# Aronszajn's intermediate Hamiltonians, which keep a few squares of a positive perturbation: one C=S bond of the molecule O=BC=S

The molecule CHBOS (SMILES O=BC=S). Bond lengths in Å: C–S 1.62. We keep 4 electrons in 4 localized RHF/6-31G orbitals, and freeze the other 32. Filled in the mean field: 1 = σ(C–S), 2 = π(C–S). Empty: 3 = π*(C–S), 4 = σ*(C–S). The exchange integrals (pq|pq) listed below are rounded up, to keep the repulsion positive.

H = Σ h_pq E_pq + ½ Σ (pq|rs) (E_pq E_rs − δ_qr E_ps), where E_pq = a†_p↑ a_q↑ + a†_p↓ a_q↓. It is defined by these rounded integrals, in units of 10 millihartree, with h_pq = h_qp and (pq|rs) = (qp|rs) = (rs|pq). Any others are zero.
h11 = −240, h22 = −168, h33 = −150, h44 = −137, h14 = −9, h23 = −10
(11|11) = 66, (11|22) = 44, (11|33) = 45, (11|44) = 55, (22|22) = 39, (22|33) = 40, (22|44) = 41, (33|33) = 45, (33|44) = 44, (44|44) = 52
(12|12) = 5, (13|13) = 3, (14|14) = 13, (23|23) = 13, (24|24) = 3, (34|34) = 3
(11|14) = 6, (11|23) = 5, (22|14) = 1, (22|23) = 1, (33|14) = 5, (33|23) = 5, (44|14) = 4, (44|23) = 3
(12|13) = 1, (12|34) = 3, (13|24) = 2, (13|34) = 1, (14|23) = 10

Proved bounds are rounded outwards, and the gaps between them come from the printed numbers. Means, estimates and other approximate numbers below are rounded one at a time, so a list of them can miss its exact total in the last digit, and one that shows as zero may just be small.

Let E be the lowest energy of 4 electrons in a singlet. The plan is to write H = B + V, where B's spectrum is known and V is positive, and then to keep just enough of V. We use the whole space to decide what to keep. But the proof needs V's action on only a few states, so it also works when there are infinitely many, provided that B has only finitely many levels, and no continuum, below E. Write n1 = E_11, T12 = E_12 + E_21 and so on.

## A trial state

H is small enough to diagonalize numerically, so we use the ground state and its energy to choose a short trial state, allowing up to nine configurations and 30 determinants in all. For an upper bound, mix these configurations, where |2↑↓0⟩ means a†_1↑ a†_1↓ a†_2↑ a†_3↓ acting on the vacuum, and so on:
φ1 = |2200⟩
φ2 = |2020⟩
φ3 = |↑↑↓↓⟩ − 2|↑↓↑↓⟩ + |↑↓↓↑⟩ + |↓↑↑↓⟩ − 2|↓↑↓↑⟩ + |↓↓↑↑⟩
φ4 = |0202⟩
φ5 = |0022⟩
φ6 = |2002⟩
φ7 = |2↑↓0⟩ − |2↓↑0⟩
φ8 = |0220⟩
The determinant |2200⟩ has the energy −2·240 − 2·168 + 66 + 39 + 4·44 − 2·5 = −545. By the Slater–Condon rules, the lower triangle of ⟨φi|H + 545|φj⟩ is
φ1: 0
φ2: 13, 50
φ3: 60, 42, 1560
φ4: 13, 0, 42, 184
φ5: 0, 13, 60, 13, 238
φ6: 3, 3, −18, 5, 3, 103
φ7: 0, 8, 18, 0, 0, 0, 72
φ8: 3, 5, −18, 3, 3, 0, −2, 127
Take ψ = 200 φ1 − 43 φ2 − 6 φ3 − 12 φ4 + 5 φ5 − 5 φ6 + 5 φ7 − 3 φ8. Then ⟨ψ|H + 545|ψ⟩ = −239088 and ⟨ψ|ψ⟩ = 42534, so E ≤ −545 − 239088/42534 ≤ −550.62.

## Choosing the solvable part

Taking V to be the whole repulsion would leave a lowest energy of about −826, which is far too low. So put only the repulsion of the density's fluctuation into V. That is ½ Σ (pq|rs) δE_pq δE_rs, with each δE measured from its mean in φ1, and an exact Cholesky factorization shows that it is a sum of squares. What it leaves of H is
−386 − 63.5 n1 − 32 n2 − 12 n3 + 19.5 n4 − 0.5 T14 − 1.5 T23
Squaring a_p ± a_q and its adjoint bounds each ±T_pq by n_p + n_q, by 4 − n_p − n_q, and so by 2. Use the first if φ1 has fewer than two electrons in p and q, the second if it has more, and otherwise 2. Putting those squares into V too leaves
B = −390 − 63.5 n1 − 32 n2 − 12 n3 + 19.5 n4

From here on, measure energies from −545, so that the upper bound from ψ is −5.62. With the occupations written in a row, the lowest of B's 20 singlet levels are
−36 for 2200, −16 for 2110, 4 for 2020, 15.5 for 2101, 15.5 for 1210
Each square that we keep will have rank one, so adding it to B can lift only one level past a given energy. So a tight bound needs a square for each level of B below E. If no level lies between E and the energy of ψ, that is two squares.

## Keeping one square

Since V = H − B is positive, the Cauchy–Schwarz inequality gives V ≥ V|ψ⟩⟨ψ|V/⟨ψ|V|ψ⟩. More generally, for several states u,
V ≥ Σ V|u_j⟩ (S⁻¹)_jk ⟨u_k|V, with S_jk = ⟨u_j|V|u_k⟩,
because the difference is (1 − R)† V (1 − R), for R = Σ |u_j⟩ (S⁻¹)_jk ⟨u_k|V. Call B plus the right-hand side H′. It acts on each u just as H does, so it is best to start with a good trial state.
For the normalized ψ, V has a mean of about 26.8, and Vψ has a length of about 32.2, with 85% of its weight on 2200, 6.8% on 0202 and 6.2% on 1111, leaving out any smaller parts.

The lowest levels of H′ are now about −16.00, −5.67 and 4.66. In its lowest state, the part of V that has been left out has a mean of about 52.00.

## The second square

Let w be the lowest state of H′, normalized, and V′ the part of V that is left out. Adding a state χ to the u raises the energy of w by ⟨χ|V′|w⟩²/⟨χ|V′|χ⟩, but the lowest level can't rise past the present second one. For each new square, we evaluate that formula for every configuration of up to six determinants that the u don't already span. The leading candidates are those in the top three, either by that formula or by their weight in w. Here are the leading candidates out of 20 configurations, with computed values.

|2200⟩: weight 0.001 in w, raises its energy by 0.03, new lowest level −15.99
|2↑↓0⟩ − |2↓↑0⟩: weight 0.999 in w, raises its energy by 52.00, new lowest level −5.67
|2020⟩: weight 0.000 in w, raises its energy by 0.65, new lowest level −15.81
|↑20↓⟩ − |↓20↑⟩: weight 0.000 in w, raises its energy by 5.36, new lowest level −13.28
|↑02↓⟩ − |↓02↑⟩: weight 0.000 in w, raises its energy by 4.90, new lowest level −13.28

Take χ1 = |2↑↓0⟩ − |2↓↑0⟩. For the normalized χ1, V has a mean of about 52.0, and Vχ1 has a length of about 59.4, with 77% of its weight on 2110, 9.2% on 1021, 8.2% on 1201 and 4.8% on 0112, leaving out any smaller parts.

The lowest levels of H′ are now about −5.67, 4.21 and 15.50. In its lowest state, the part of V that has been left out has a mean of about 0.05.
The lowest level is now within about 12% of the upper bound, which is our rule for stopping.

## Proving the bound

Completing squares in two different orders shows that the number of levels of H′ below L is the number of levels of B below L, less the number of negative eigenvalues of the Weinstein–Aronszajn matrix
W_jk = S_jk + ⟨u_j|V (B − L)⁻¹ V|u_k⟩.
Take L = −5.68, which has two levels of B below it. With the states as written, and not normalized, the lower triangle of W is about
ψ: −431
χ1: 92.0, −393
Gaussian elimination in exact arithmetic, on the unrounded matrix, gives pivots of about −431 and −373, of which two are negative. So H′ has no level below L, and E ≥ −545 − 5.68 = −550.68.

## Result

So −550.68 ≤ E ≤ −550.62 is proved for this Hamiltonian. The window is 0.06 wide (about 0.60 millihartree), against the 5.62 by which the upper bound lies below the mean-field determinant. Diagonalizing in floating point gives E ≈ −550.65, which isn't part of the proof.

# The same method for one C–H σ bond and one Si–C σ bond of the molecule CC(F)[SiH3] with its C2–H8 bond stretched to 2.05 Å

The molecule C₂H₇FSi (SMILES CC(F)[SiH3], with its heavy atoms numbered from the left), with its C2–H8 bond stretched from 1.10 to 2.05 Å. Bond lengths in Å: C2–Si 1.92. We keep 4 electrons in 4 localized RHF/6-31G orbitals, and freeze the other 38. Filled in the mean field: 1 = σ(C2–Si), 2 = σ(C2–H8). Empty: 3 = σ*(C2–H8), 4 = σ*(C2–Si). The exchange integrals (pq|pq) listed below are rounded up, to keep the repulsion positive.

H = Σ h_pq E_pq + ½ Σ (pq|rs) (E_pq E_rs − δ_qr E_ps), where E_pq = a†_p↑ a_q↑ + a†_p↓ a_q↓. It is defined by these rounded integrals, in millihartree, with h_pq = h_qp and (pq|rs) = (qp|rs) = (rs|pq). Any others are zero.
h11 = −1934, h22 = −1473, h33 = −1349, h44 = −1035, h12 = −63, h13 = −40, h14 = −224, h23 = −203, h24 = −7, h34 = −35
(11|11) = 619, (11|22) = 327, (11|33) = 387, (11|44) = 462, (22|22) = 451, (22|33) = 453, (22|44) = 262, (33|33) = 502, (33|44) = 306, (44|44) = 408
(12|12) = 23, (13|13) = 30, (14|14) = 106, (23|23) = 159, (24|24) = 9, (34|34) = 15
(11|12) = −8, (11|13) = −3, (11|14) = 103, (11|23) = 124, (11|24) = 13, (11|34) = −5, (22|12) = 30, (22|13) = 22, (22|14) = 63, (22|23) = −20, (22|24) = −8, (22|34) = 6, (33|12) = 25, (33|13) = 20, (33|14) = 97, (33|23) = 28, (33|24) = −8, (44|12) = −10, (44|13) = −4, (44|14) = 42, (44|23) = 88, (44|24) = 12, (44|34) = −5
(12|13) = 24, (12|14) = 10, (12|23) = 1, (12|24) = 5, (12|34) = 13, (13|14) = 5, (13|23) = 6, (13|24) = 9, (13|34) = 17, (14|23) = 49, (14|24) = −8, (14|34) = −5, (23|24) = 5, (23|34) = −8, (24|34) = 9

Let E be the lowest energy of 4 electrons in a singlet.

## A trial state

H is small enough to diagonalize numerically, so we use the ground state and its energy to choose a short trial state, allowing up to nine configurations and 30 determinants in all. For an upper bound, mix these configurations, where |2↑↓0⟩ means a†_1↑ a†_1↓ a†_2↑ a†_3↓ acting on the vacuum, and so on:
φ1 = |2200⟩
φ2 = |2020⟩
φ3 = |0202⟩
φ4 = |↑↑↓↓⟩ − 2|↑↓↑↓⟩ + |↑↓↓↑⟩ + |↓↑↑↓⟩ − 2|↓↑↓↑⟩ + |↓↓↑↑⟩
φ5 = |0022⟩
φ6 = |2↑↓0⟩ − |2↓↑0⟩
φ7 = |20↑↓⟩ − |20↓↑⟩
φ8 = |0220⟩
φ9 = |↑02↓⟩ − |↓02↑⟩
The determinant |2200⟩ has the energy −2·1934 − 2·1473 + 619 + 451 + 4·327 − 2·23 = −4482. By the Slater–Condon rules, the lower triangle of ⟨φi|H + 4482|φj⟩ is
φ1: 0
φ2: 159, 525
φ3: 106, 0, 1355
φ4: 294, 216, 216, 12006
φ5: 0, 106, 159, 294, 1818
φ6: 2, 98, 0, 204, 0, 796
φ7: 10, −100, 0, 288, −10, −14, 1464
φ8: 30, 23, 15, −78, 9, −48, 0, 1285
φ9: 0, 112, 0, 168, −10, 178, 34, 10, 2452
Take ψ = 200 φ1 − 56 φ2 − 15 φ3 − 4 φ4 + 5 φ5 + 6 φ6 − 4 φ7 − 3 φ8 + 2 φ9. Then ⟨ψ|H + 4482|ψ⟩ = −2551072 and ⟨ψ|ψ⟩ = 43699, so E ≤ −4482 − 2551072/43699 ≤ −4540.3.

## Choosing the solvable part

Taking V to be the whole repulsion would leave a lowest energy of about −7220, which is far too low. So put only the repulsion of the density's fluctuation into V. That is ½ Σ (pq|rs) δE_pq δE_rs, with each δE measured from its mean in φ1, and an exact Cholesky factorization shows that it is a sum of squares. What it leaves of H is
−3448 − 431 n1 − 238 n2 − 22 n3 + 144 n4 − 29 T12 − 8.5 T13 + 24.5 T14 − 15.5 T23 − 35.5 T34
Squaring a_p ± a_q and its adjoint bounds each ±T_pq by n_p + n_q, by 4 − n_p − n_q, and so by 2. Use the first if φ1 has fewer than two electrons in p and q, the second if it has more, and otherwise 2. Putting those squares into V too leaves
B = −3661 − 402 n1 − 209 n2 − 57.5 n3 + 108.5 n4

From here on, measure energies from −4482, so that the upper bound from ψ is −58.3. With the occupations written in a row, the lowest of B's 20 singlet levels are
−401 for 2200, −249.5 for 2110, −98 for 2020, −83.5 for 2101, −56.5 for 1210, 68 for 2011, 95 for 1120
Each square that we keep will have rank one, so adding it to B can lift only one level past a given energy. So a tight bound needs a square for each level of B below E. If no level lies between E and the energy of ψ, that is four squares.

## Keeping one square

For the normalized ψ, V has a mean of about 311, and Vψ has a length of about 334, with 96% of its weight on 2200 and 2.1% on 0202, leaving out any smaller parts.

The lowest levels of H′ are now about −249.7, −101.0 and −83.5. In its lowest state, the part of V that has been left out has a mean of about 646.7.

## The second square

Here are the leading candidates out of 20 configurations, with computed values.

|2200⟩: weight 0.002 in w, raises its energy by 1.7, new lowest level −249.3
|2↑↓0⟩ − |2↓↑0⟩: weight 0.998 in w, raises its energy by 646.6, new lowest level −103.5
|2020⟩: weight 0.000 in w, raises its energy by 5.9, new lowest level −248.6
|↑20↓⟩ − |↓20↑⟩: weight 0.000 in w, raises its energy by 11.8, new lowest level −245.6
|0↑↓2⟩ − |0↓↑2⟩: weight 0.000 in w, raises its energy by 11.9, new lowest level −243.7

Take χ1 = |2↑↓0⟩ − |2↓↑0⟩. For the normalized χ1, V has a mean of about 648, and Vχ1 has a length of about 675, with 92% of its weight on 2110, 2.5% on 0112, 1.7% on 1021 and 1.6% on 1201, leaving out any smaller parts.

The lowest levels of H′ are now about −103.5, −84.2 and −62.6. In its lowest state, the part of V that has been left out has a mean of about 652.4.

## The third square

|2200⟩: weight 0.082 in w, raises its energy by 551.5, new lowest level −84.4
|2↑0↓⟩ − |2↓0↑⟩: weight 0.007 in w, raises its energy by 4.8, new lowest level −103.4
|2020⟩: weight 0.892 in w, raises its energy by 648.6, new lowest level −84.3
|0022⟩: weight 0.000 in w, raises its energy by 13.1, new lowest level −96.8

Take χ2 = |2020⟩. For the normalized χ2, V has a mean of about 623, and Vχ2 has a length of about 672, with 86% of its weight on 2020, 5.6% on 2200, 2.5% on 0022 and 1.7% on 1111, leaving out any smaller parts.

The lowest levels of H′ are now about −84.3, −62.6 and −55.2. In its lowest state, the part of V that has been left out has a mean of about 520.9.

## The fourth square

|2200⟩: weight 0.001 in w, raises its energy by 0.4, new lowest level −84.2
|2↑0↓⟩ − |2↓0↑⟩: weight 0.991 in w, raises its energy by 520.7, new lowest level −62.6
|20↑↓⟩ − |20↓↑⟩: weight 0.000 in w, raises its energy by 20.4, new lowest level −80.6
|↑2↓0⟩ − |↓2↑0⟩: weight 0.000 in w, raises its energy by 0.0, new lowest level −84.3
|↑20↓⟩ − |↓20↑⟩: weight 0.000 in w, raises its energy by 2.1, new lowest level −83.9

Take χ3 = |2↑0↓⟩ − |2↓0↑⟩. For the normalized χ3, V has a mean of about 529, and Vχ3 has a length of about 549, with 93% of its weight on 2101 and 4.6% on 2011, leaving out any smaller parts.

The lowest levels of H′ are now about −62.6, −55.2 and 55.8. In its lowest state, the part of V that has been left out has a mean of about 137.4.
The lowest level is now within about 12% of the upper bound, which is our rule for stopping.

## Proving the bound

Take L = −62.6, which has four levels of B below it. With the states as written, and not normalized, the lower triangle of W is about
ψ: −18520
χ1: 7113, −3187
χ2: 4460, −1970, −10349
χ3: −5806, 2275, 611, −25431
Gaussian elimination in exact arithmetic, on the unrounded matrix, gives pivots of about −18520, −455, −9129 and −23534, of which four are negative. So H′ has no level below L, and E ≥ −4482 − 62.6 = −4544.6.

## Result

So −4544.6 ≤ E ≤ −4540.3 is proved for this Hamiltonian. The window is 4.3 millihartree wide, against the 58.3 by which the upper bound lies below the mean-field determinant. Diagonalizing in floating point gives E ≈ −4541.1, which isn't part of the proof.

# The same method for two C–C σ bonds and one unpaired electron of the cyclopropyl radical

The cyclopropyl radical (C₃H₅, SMILES C1C[CH]1, with its heavy atoms numbered from the left). Bond lengths in Å: C2–C3, C1–C3 1.46. We keep 5 electrons in 5 localized ROHF/def2-SVP orbitals of the doublet, and freeze the other 18. Filled in the mean field: 1 = σ(C1–C3), 2 = σ(C2–C3). Half filled: 3 = sp(C3). Empty: 4 = σ*(C1–C3), 5 = σ*(C2–C3). The exchange integrals (pq|pq) listed below are rounded up, to keep the repulsion positive.

H = Σ h_pq E_pq + ½ Σ (pq|rs) (E_pq E_rs − δ_qr E_ps), where E_pq = a†_p↑ a_q↑ + a†_p↓ a_q↓. It is defined by these rounded integrals, in units of 5 millihartree, with h_pq = h_qp and (pq|rs) = (qp|rs) = (rs|pq). Any others are zero.
h11 = −524, h22 = −524, h33 = −422, h44 = −344, h55 = −344, h12 = −50, h13 = −5, h14 = 44, h15 = 14, h23 = −5, h24 = 14, h25 = 44, h34 = −1, h35 = −1, h45 = −1
(11|11) = 135, (11|22) = 83, (11|33) = 89, (11|44) = 124, (11|55) = 86, (22|22) = 135, (22|33) = 89, (22|44) = 86, (22|55) = 124, (33|33) = 111, (33|44) = 90, (33|55) = 90, (44|44) = 124, (44|55) = 89, (55|55) = 124
(12|12) = 4, (13|13) = 7, (14|14) = 29, (15|15) = 4, (23|23) = 7, (24|24) = 4, (25|25) = 29, (34|34) = 6, (35|35) = 6, (45|45) = 5
(11|12) = 5, (11|13) = −1, (11|14) = −1, (11|15) = −7, (11|23) = −1, (11|24) = −3, (11|25) = −14, (11|34) = −5, (11|35) = 4, (11|45) = 4, (22|12) = 5, (22|13) = −1, (22|14) = −14, (22|15) = −3, (22|23) = −1, (22|24) = −7, (22|25) = −1, (22|34) = 4, (22|35) = −5, (22|45) = 4, (33|12) = 1, (33|13) = 6, (33|14) = −19, (33|15) = −1, (33|23) = 6, (33|24) = −1, (33|25) = −19, (33|45) = 2, (44|12) = 4, (44|13) = −2, (44|14) = −1, (44|15) = −5, (44|24) = −3, (44|25) = −16, (44|34) = −3, (44|35) = 3, (44|45) = 4, (55|12) = 4, (55|14) = −16, (55|15) = −3, (55|23) = −2, (55|24) = −5, (55|25) = −1, (55|34) = 3, (55|35) = −3, (55|45) = 4
(12|14) = 1, (12|15) = −3, (12|24) = −3, (12|25) = 1, (12|45) = 3, (13|14) = −4, (13|15) = 1, (13|23) = 2, (13|25) = −1, (13|34) = −4, (13|35) = −1, (13|45) = −1, (14|15) = −1, (14|23) = −1, (14|25) = 10, (14|34) = −3, (14|35) = −1, (14|45) = −2, (15|24) = 2, (15|45) = −3, (23|24) = 1, (23|25) = −4, (23|34) = −1, (23|35) = −4, (23|45) = −1, (24|25) = −1, (24|45) = −3, (25|34) = −1, (25|35) = −3, (25|45) = −2, (34|35) = 1

Let E be the lowest energy of 5 electrons in a doublet.

## A trial state

H is small enough to diagonalize numerically, so we use the ground state and its energy to choose a short trial state, allowing up to nine configurations and 30 determinants in all. For an upper bound, mix these configurations, where |↑2↓↑0⟩ means a†_1↑ a†_2↑ a†_2↓ a†_3↓ a†_4↑ acting on the vacuum, and so on:
φ1 = |22↑00⟩
φ2 = |20↑02⟩ + |02↑20⟩
φ3 = |↑↑↑↓↓⟩ + |↑↓↑↑↓⟩ − 2|↑↓↑↓↑⟩ − 2|↓↑↑↑↓⟩ + |↓↑↑↓↑⟩ + |↓↓↑↑↑⟩
φ4 = |2↑↑0↓⟩ − 2|2↑↓0↑⟩ + |2↓↑0↑⟩ + |↑2↑↓0⟩ − 2|↑2↓↑0⟩ + |↓2↑↑0⟩
φ5 = |2020↑⟩ + |022↑0⟩
φ6 = |↑↓↑20⟩ − |↓↑↑20⟩ + |↑↓↑02⟩ − |↓↑↑02⟩
φ7 = |20↑↑↓⟩ − |20↑↓↑⟩ + |02↑↑↓⟩ − |02↑↓↑⟩
φ8 = |2↑002⟩ + |↑2020⟩
φ9 = |20↑20⟩ + |02↑02⟩
The determinant |22↑00⟩ has the energy −2·524 − 2·524 − 422 + 135 + 135 + 4·83 + 2·89 + 2·89 − 2·4 − 7 − 7 = −1582. By the Slater–Condon rules, the lower triangle of ⟨φi|H + 1582|φj⟩ is
φ1: 0
φ2: 58, 728
φ3: −60, −84, 4638
φ4: 24, −24, 24, 1890
φ5: 8, −6, −6, 0, 552
φ6: 0, −148, 162, 6, 0, 1488
φ7: −4, 54, −444, −6, 8, 0, 1556
φ8: 6, −16, 0, −12, 8, 14, −4, 596
φ9: 8, 18, 36, 0, 0, −148, 54, 0, 932
Take ψ = 500 φ1 − 40 φ2 + 6 φ3 − 7 φ4 − 7 φ5 − 5 φ6 + 5 φ7 − 6 φ8 − 5 φ9. Then ⟨ψ|H + 1582|ψ⟩ = −1534586 and ⟨ψ|ψ⟩ = 254640, so E ≤ −1582 − 1534586/254640 ≤ −1588.02.

## Choosing the solvable part

Taking V to be the whole repulsion would leave a lowest energy of about −2559, which is far too low. So put only the repulsion of the density's fluctuation into V. That is ½ Σ (pq|rs) δE_pq δE_rs, with each δE measured from its mean in φ1, and an exact Cholesky factorization shows that it is a sum of squares. What it leaves of H is
−1283.5 − 88.5 n1 − 88.5 n2 − 23.5 n3 + 82 n4 + 82 n5 − 35 T12 − 4 T13 + T14 − T15 − 4 T23 − T24 + T25 + 13.5 T45
Squaring a_p ± a_q and its adjoint bounds each ±T_pq by n_p + n_q, by 4 − n_p − n_q, and so by 2. Use the first if φ1 has fewer than two electrons in p and q, the second if it has more, and otherwise 2. Putting those squares into V too leaves
B = −1463.5 − 49.5 n1 − 49.5 n2 − 15.5 n3 + 68.5 n4 + 68.5 n5

From here on, measure energies from −1582, so that the upper bound from ψ is −6.02. With the occupations written in a row, the lowest of B's 75 doublet levels are
−95 for 22100, −61 for 21200, −61 for 12200, −11 for 22010, −11 for 22001, 23 for 21110 (two states), 23 for 21101 (two states), 23 for 12110 (two states)
Each square that we keep will have rank one, so adding it to B can lift only one level past a given energy. So a tight bound needs a square for each level of B below E. If no level lies between E and the energy of ψ, that is five squares.

## Keeping one square

For the normalized ψ, V has a mean of about 85.0, and Vψ has a length of about 90.5, with 95% of its weight on 22100, 1.7% on 20102 and 1.7% on 02120, leaving out any smaller parts.

The lowest levels of H′ are now about −61.04, −61.00 and −11.18. In its lowest state, the part of V that has been left out has a mean of about 187.54.

## The second square

Here are the leading candidates out of 73 configurations, with computed values.

|22↑00⟩: weight 0.002 in w, raises its energy by 0.02, new lowest level −61.03
|2↑200⟩: weight 0.499 in w, raises its energy by 119.10, new lowest level −61.01
|↑2200⟩: weight 0.499 in w, raises its energy by 119.10, new lowest level −61.01
|↑0202⟩: weight 0.000 in w, raises its energy by 1.54, new lowest level −61.02

Take χ1 = |2↑200⟩. For the normalized χ1, V has a mean of about 148.0, and Vχ1 has a length of about 158.3, with 87% of its weight on 21200, 6.4% on 12200 and 3.4% on 01220, leaving out any smaller parts.

The lowest levels of H′ are now about −61.01, −11.25 and −11.01. In its lowest state, the part of V that has been left out has a mean of about 127.79.

## The third square

|22↑00⟩: weight 0.000 in w, raises its energy by 0.00, new lowest level −61.01
|20↑02⟩: weight 0.000 in w, raises its energy by 0.01, new lowest level −61.01
|↑2200⟩: weight 0.932 in w, raises its energy by 127.79, new lowest level −11.27
|↑0202⟩: weight 0.000 in w, raises its energy by 2.87, new lowest level −59.71
|022↑0⟩: weight 0.000 in w, raises its energy by 0.93, new lowest level −60.70

Take χ2 = |↑2200⟩. For the normalized χ2, V has a mean of about 148.0, and Vχ2 has a length of about 158.3, with 87% of its weight on 12200, 6.4% on 21200 and 3.4% on 10202, leaving out any smaller parts.

The lowest levels of H′ are now about −11.27, −11.08 and −6.23. In its lowest state, the part of V that has been left out has a mean of about 144.17.

## The fourth square

|22↑00⟩: weight 0.044 in w, raises its energy by 0.32, new lowest level −11.15
|220↑0⟩: weight 0.477 in w, raises its energy by 81.19, new lowest level −11.15
|2200↑⟩: weight 0.477 in w, raises its energy by 81.19, new lowest level −11.15
|200↑2⟩: weight 0.000 in w, raises its energy by 1.64, new lowest level −11.17

Take χ3 = |220↑0⟩. For the normalized χ3, V has a mean of about 134.0, and Vχ3 has a length of about 141.9, with 89% of its weight on 22010 and 4.2% on 20012, leaving out any smaller parts.

The lowest levels of H′ are now about −11.15, −6.37 and 20.12. In its lowest state, the part of V that has been left out has a mean of about 127.12.

## The fifth square

|22↑00⟩: weight 0.018 in w, raises its energy by 0.12, new lowest level −11.11
|2200↑⟩: weight 0.964 in w, raises its energy by 127.08, new lowest level −6.46
|2↑002⟩: weight 0.000 in w, raises its energy by 1.50, new lowest level −10.60
|02↑20⟩: weight 0.000 in w, raises its energy by 0.00, new lowest level −11.15
|0202↑⟩: weight 0.000 in w, raises its energy by 3.06, new lowest level −9.76

Take χ4 = |2200↑⟩. For the normalized χ4, V has a mean of about 134.0, and Vχ4 has a length of about 141.9, with 89% of its weight on 22001 and 4.2% on 02021, leaving out any smaller parts.

The lowest levels of H′ are now about −6.46, 20.02 and 22.33. In its lowest state, the part of V that has been left out has a mean of about 1.38.
The lowest level is now within about 12% of the upper bound, which is our rule for stopping.

## Proving the bound

Take L = −6.46, which has five levels of B below it. With the states as written, and not normalized, the lower triangle of W is about
ψ: −93481
χ1: −2671.8, −272.74
χ2: −2671.8, −176.79, −272.74
χ3: 11059, −49.343, −128.76, −3865.3
χ4: 11059, −128.76, −49.343, −984.34, −3865.3
Gaussian elimination in exact arithmetic, on the unrounded matrix, gives pivots of about −93481, −196, −145, −1418 and −43, of which five are negative. So H′ has no level below L, and E ≥ −1582 − 6.46 = −1588.46.

## Result

So −1588.46 ≤ E ≤ −1588.02 is proved for this Hamiltonian. The window is 0.44 wide (about 2.2 millihartree), against the 6.02 by which the upper bound lies below the mean-field determinant. Diagonalizing in floating point gives E ≈ −1588.19, which isn't part of the proof.